Boundary terms in a cluster bound for the Hubbard model on the decorated triangular lattice at n = 1

Spin-½ electrons move on an infinite two-dimensional lattice with sites A, B, C and D in each cell. Each cell's bonds, with the far end's cell offset in brackets, are A–B, A–C, A–D, B–A(1,0), C–A(0,1), D–A(1,1). Coordination numbers are 6 for A, and 2 for B, C and D.

  H = −Σ_bonds t T_ij + Σ_sites (U/2) q_i²,

with T_ij = Σ_σ (c†_iσ c_jσ + h.c.) and q_i = n_i − 1. Here t = 1 and U = 5. There is n = 1 electron per site, and e is the ground-state energy per site.

Take the cluster A00 B00 D00 A10 A11, with sites numbered 1 to 5 in that order. Sites are named by position, so B10 is site B of cell (1,0). Which equalities between the means of equivalent operators raise its lower bound on e most, starting from equal weights?

Bounds are rounded outwards (lower ones down, upper ones up). Gaps and percentages come from the printed numbers.

Averaging a ground state over the lattice's symmetries keeps its energy and gives equivalent terms equal means. The equivalent sites are B ~ C ~ D. So if a cluster operator h has the same total coefficient, for each type of term, as one cell of H, then 4e = ⟨h⟩, which is at least the lowest level λ of h over all sectors of particle number and Sᶻ. Particle–hole symmetry makes a chemical potential unnecessary. A cluster's means refer to the lowest state of h, or to a mixture if there are several. The cluster has the bonds 12 13 24 35. Equal weights give
  h = −1.5(T_12 + T_13 + T_24 + T_35) + (5/6)(q_1² + q_4² + q_5²) + 3.75(q_2² + q_3²),
and e ≥ −1.1266. The largest sector has 100 states. Some of the means that should agree are (uncertified)
  q_1² 0.294, q_4² 0.234;
  T_12 1.001, T_24 1.362.

Upper bounds come from trial states. Uncorrelated sites, filled at random so as to minimize just the on-site terms, have energy 0. A Hartree–Fock state (local spins up to 0.44, a net spin of 0.25 per site) gives e ≤ −0.5342. Separate strips holding 8/9 of the bonds, in matrix-product states of bond dimension 120, give e ≤ −0.5157. A gap is the distance from a lower bound to −0.5342, relative to the energy 0.5342 gained over the uncorrelated sites.

If operators F and G are equivalent in the lattice, a multiple of F − G may be added to h, and the best one forces ⟨F⟩ = ⟨G⟩. Below, operators are averaged over the permutations generated by (2 3)(4 5). We write S_i for the spin at i, X_ij = Σ_σ (c†_iσ c_jσ + h.c.)(n_i,−σ − ½), Y_ij = Σ_σ (c†_iσ c_jσ + h.c.)(n_i,−σ − n_j,−σ)² and S_ij = ½ c†_i σ c_j + h.c. (σ being the Pauli matrices). For the five types of operator whose means disagree most, among simple ones on up to three orbitals, imposing just the most violated relation gives
  Y_24 − Y_12, with mean 0.431: e ≥ −1.0966;
  T_24 − T_12, with mean 0.361: e ≥ −1.1010;
  S_1·S_2 − S_2·S_4, with mean 0.184: e ≥ −1.0938;
  q_1² T_24 − q_4² T_12, with mean 0.147: e ≥ −1.1006;
  X_14 − X_45, with mean 0.141: e ≥ −1.1037.
Each step below makes such trials and keeps the best, reoptimizing all coefficients. An arrow is a translation, and ~ another symmetry.
step | F | G | their sites | ⟨F⟩, ⟨G⟩ before | both after | lower bound | its rise as a share of the starting gap
1 | S_1·S_2 | S_2·S_4 | A00 B00 ~ B00 A10 | −0.217, −0.401 | −0.295 | −1.0938 | 5.5%
2 | X_41 | X_45 | A10 A00 ~ A10 A11 | 0.095, −0.083 | 0.021 | −1.0643 | 5.0%
3 | Y_24 | Y_12 | B00 A10 ~ A00 B00 | 0.970, 0.854 | 0.901 | −1.0601 | 0.7%
4 | q_1² T_24 | q_4² T_12 | A00 B00 A10 ~ A10 A00 B00 | 0.386, 0.326 | 0.358 | −1.0564 | 0.6%
5 | S_4·S_15 | S_1·S_45 | A10 A00 A11 ~ A00 A10 A11 | −0.047, −0.059 | −0.051 | −1.0553 | 0.2%
6 | q_4² S_1·S_2 | q_1² S_2·S_4 | A10 A00 B00 ~ A00 B00 A10 | −0.066, −0.071 | −0.069 | −1.0547 | 0.1%
7 | S_2·S_45 | S_2·S_15 | B00 A10 A11 ~ B00 A00 A11 | 0.224, 0.217 | 0.220 | −1.0547 | 0%
8 | q_4² S_1·S_3 | q_4² S_3·S_5 | A10 A00 D00 ~ A10 D00 A11 | −0.081, −0.084 | −0.082 | −1.0546 | 0.02%

Steps 1, 2, 3, 4, 5, 6, 7 and 8 bring in operators that h did not contain. Rounded to three decimals, the final certificate adds to h
  1.436(S_1·S_2 − S_2·S_4) + 0.755(X_41 − X_45) + 0.362(Y_24 − Y_12) + 0.157(q_1² T_24 − q_4² T_12) + 0.8(S_4·S_15 − S_1·S_45) + 0.808(q_4² S_1·S_2 − q_1² S_2·S_4) + 0.051(S_2·S_45 − S_2·S_15) + 0.242(q_4² S_1·S_3 − q_4² S_3·S_5).
With 0, 1, 2, … electrons the lowest levels are about 10.00, 4.65, −0.44, −3.29, −4.218, −4.218, −4.218, −3.29, −0.44, 4.65, 10.00. The proved minimum gives e ≥ −4.2183/4 ≥ −1.0546.

Optimizing the weights of H's terms imposes 2 relations and gives −1.0605. Whole families, with P_ij = c†_i↑ c†_i↓ c_j↓ c_j↑ + h.c. and R_kij = c†_k↑ c†_k↓ (c_i↓ c_j↑ + c_j↓ c_i↑) + h.c., add to that:
family | more relations | lower bound | share of that gap closed
+ q_k² S_i·S_j | 5 | −1.0556 | 0.9%
+ R_kij | 2 | −1.0559 | 0.9%
+ S_k·S_ij | 2 | −1.0560 | 0.9%
+ q_k T_ij | 2 | −1.0560 | 0.9%
+ P_ij | 2 | −1.0561 | 0.8%
+ S_i·S_j | 2 | −1.0563 | 0.8%
+ q_i q_j | 2 | −1.0565 | 0.8%
+ q_i² q_j² | 2 | −1.0567 | 0.7%
+ X_ij | 2 | −1.0571 | 0.6%
+ q_k² T_ij | 3 | −1.0577 | 0.5%
+ Y_ij | 1 | −1.0601 | 0.1%
+ the families on up to two orbitals together | 11 | −1.0545 | 1.1%
+ the families on up to three orbitals together | 25 | −1.0545 | 1.1%
The first eight families' largest mismatches at the optimized weights are q_4² S_3·S_5 −0.047 against q_4² S_1·S_3 −0.087; R_415 0.093 against R_145 0.007; S_2·S_45 0.268 against S_2·S_15 0.200; q_4 T_15 0.093 against q_1 T_45 0.007; P_14 −0.035 against P_45 −0.130; S_4·S_5 0.117 against S_1·S_4 0.088; q_1 q_4 −0.035 against q_4 q_5 −0.130; q_4² q_5² 0.146 against q_1² q_4² 0.099.
The last row took 0.1 s from a warm start, and the eight chosen relations reach 99.9% of its gain over their starting point.

The gap 0.5203 of the best bound splits among the terms of H by the difference of their uncertified means:
term | coefficient per site | mean in the bound | in the best trial state | part of the gap
q_i² on A | 0.625 | 0.3020 | 0.3079 | 0.0037
q_i² on B, C and D | 1.875 | 0.2489 | 0.1187 | −0.2441
T_ij | −1.5 | 1.1399 | 0.6329 | 0.7605
These approximate parts add up to 0.5201.

Result: −1.0545 ≤ e ≤ −0.5342, a gap of 97%. The lower bound comes from adding the families on up to two orbitals together, by a separate certificate that is not shown.